Weighted clusters for a compass-type model on the triangle-decorated triangular lattice, K = (1, 1)

Spins 1/2 with Pauli matrices σ = (X, Y, Z) sit on the infinite triangular lattice with an extra site joined to both ends of every bond. Its 2D cell has four sites (A, B1 to B3), and A(1,0) is A shifted by (1,0) cells. Each cell's nine bonds form two symmetry classes:
class 1, K₁ = 1: x-bonds A–A(1,0), A–A(0,1), A–A(1,−1) (original bonds, making a connected net)
class 2, K₂ = 1: y-bonds A–B1(0,−1), A–B2(1,0), A–B3; z-bonds A–B1, A–B2, A–B3(1,−1) (making a connected net)
H = Σ K σᵞᵢσᵞⱼ counts each bond once. Here γ is the bond's own axis. Bound the ground-state energy per site, e.

Bounds are rounded outwards (lower ones down, upper ones up). Gaps and percentages come from the printed numbers.

Let k₁, k₂ be the means of ⟨σᵞσᵞ⟩ over each class. Then e = 0.75 k₁ + 1.5 k₂. A symmetry that permutes the bonds' axes permutes X, Y and Z with them, by a rotation that includes time reversal if the permutation is odd. A site's half of its bonds splits by axis into anticommuting sums, with norms (3, 1.5, 1.5) at A and (0.5, 0.5) at B1. Their squares add, so e ≥ −(1/4)√(3² + 1.5² + 1.5²) − (3/4)√(0.5² + 0.5²) ≥ −1.4489.

Any state bounds e from above. These repeat a unit along the given cell vectors, perhaps with commuting or disjoint gates on top, so that interval arithmetic can evaluate them on the infinite lattice.
optimized unit | repeated by | e ≤
four unentangled spins | (1,0) (0,1) | −0.75 + 10⁻⁶
four spins with 9 commuting gates exp(−iθSᶻSᶻ), one a bond, in local axes | (1,0) (0,1) | −0.8805
one 12-site cluster | (1,1) (1,−2) | −0.8585
one 16-site cluster joined by three 4-site gates | (2,0) (0,2) | −0.8865

For Anderson's cluster bound, spread one cell's total couplings, 3 for k₁ and 6 for k₂, over the matching terms in a cluster, to make an operator W. Averaged over its symmetry copies, ⟨W⟩ = 4e in the ground state, so e ≥ λ/4 for its lowest eigenvalue λ. The weights can be tuned, and other terms added with weights that cancel over equivalent places, since neither changes that average. These are six of 50 clusters tried with tuned weights, each the best trade-off of bound and simplicity in its size range, except IV, picked as a weaker contrast:
I, a class-1 triangle with two of its 24 neighbours: A, A(1,0), A(0,1), B2(1,0), B3(1,0)
II, A with six of its twelve neighbours: A, B2, A(−1,0), A(0,−1), A(−1,1), B3, B1(0,−1)
III, B1 with its two neighbours and six further sites: B1, A, A(0,1), A(1,0), A(−1,1), B3, B2(1,0), B2(0,1), B3(1,0)
IV, a class-1 triangle with six of its 24 neighbours: A, A(1,0), A(0,1), B1, B2(1,0), B3(1,0), A(1,1), A(1,−1), A(−1,1)
V, a triangle with eight of its 18 neighbours: A, A(0,−1), B1(0,−1), A(−1,0), B2, B3(0,−1), A(1,−1), B2(1,−1), B3(1,−1), A(−1,1), B3
VI, a triangle with nine of its 18 neighbours: A, A(0,−1), B1(0,−1), A(−1,0), B2, B3(0,−1), A(1,−1), B2(1,−1), B3(1,−1), A(−1,1), B3, A(1,−2)

The table has certified lower bounds on e, with the number of free weights in brackets. The gap is from a row's best bound to the best trial state's energy, relative to that energy's magnitude, 0.8865.
cluster | sites | bonds by class | equal weights | tuned weights | added pair terms | added four-site terms | gap | seconds
I | 5 | 3+4 | −1.1324 | −1.1063 (2) | −1.1063 (7) | −1.0999 (17) | 24% | 0.1
II | 7 | 5+6 | −1.1486 | −1.0780 (5) | −1.0780 (22) | −1.0464 (103) | 18% | 0.5
III | 9 | 5+10 | −1.0563 | −1.0346 (3) | −1.0346 (15) | not run | 17% | 0.2
IV | 9 | 9+6 | −1.0985 | −1.0642 (1) | −1.0642 (5) | −1.0619 (24) | 20% | 0.7
V | 11 | 7+12 | −1.0485 | −1.0140 (17) | −1.0129 (133) | not run | 14% | 26
VI | 12 | 9+12 | −1.0554 | −1.0118 (19) | not run | not run | 14% | 10
On VI, tuned weights close 26% of the gap from −1.0554.

Number the sites of III from 1 to 9. Each row's terms share its weight evenly.
for | terms | equal weight | mean in a ground state of that W | tuned weight
k₁ | 2–3 | 0.6 | 0.001 | 1
k₁ | 2–4, 2–5, 3–4, 3–5 | 2.4 | −0.314 | 2
k₂ | 1–2, 1–3 | 1.2 | −0.493 | 2.1
k₂ | 2–6, 2–7, 3–8, 3–9 | 2.4 | −0.649 | 2.2
k₂ | 4–7, 4–9, 5–6, 5–8 | 2.4 | −0.551 | 1.7
Equal weights let k₁ be −0.314 on 2–4 but 0.001 on the equivalent 2–3. Tuning gives these two terms the weights 0.50 and 1.0, and both means become −0.207 in a mixture of the tuned W's lowest states. With these rounded weights, interval Cholesky factorization proves W ≥ −4.1384, so e ≥ −1.0346.

The best lower bound is the table's entry for VI with tuned weights, whose certificate isn't printed. So −1.0118 ≤ e ≤ −0.8865, which is 0.1365 to 0.2618 below the unentangled state's −0.75.
uncertified mean | optimum of cluster VI | best trial state | difference × coefficient in e
k₁ | −0.1866 | −0.0716 | 0.0863
k₂ | −0.5812 | −0.5553 | 0.0389
The last column adds up to 0.1252, which differs from cluster VI's gap of 0.1253 owing to rounding.

Retuning cluster V, without added terms, at other values of K₂ gives these bounds, beside its uncertified means:
K₂ | e ≥ | k₁ | k₂
0.25 | −0.4067 | −0.31 | −0.47
0.5 | −0.5946 | −0.26 | −0.53
0.75 | −0.7997 | −0.22 | −0.56
1.25 | −1.2335 | −0.17 | −0.59
1.5 | −1.4564 | −0.15 | −0.60
2 | −1.9079 | −0.12 | −0.61
Used as a trial state at another K₂, the original ground state has energy e + (1.5 k₂)(K₂ − 1), which can't be below that row's bound. Since e ≤ −0.8865, K₂ = 2 gives k₂ ≥ (−1.9079 + 0.8865)/1.5 ≥ −0.681 and K₂ = 0.25 gives k₂ ≤ (−0.4067 + 0.8865)/(−1.125) ≤ −0.426.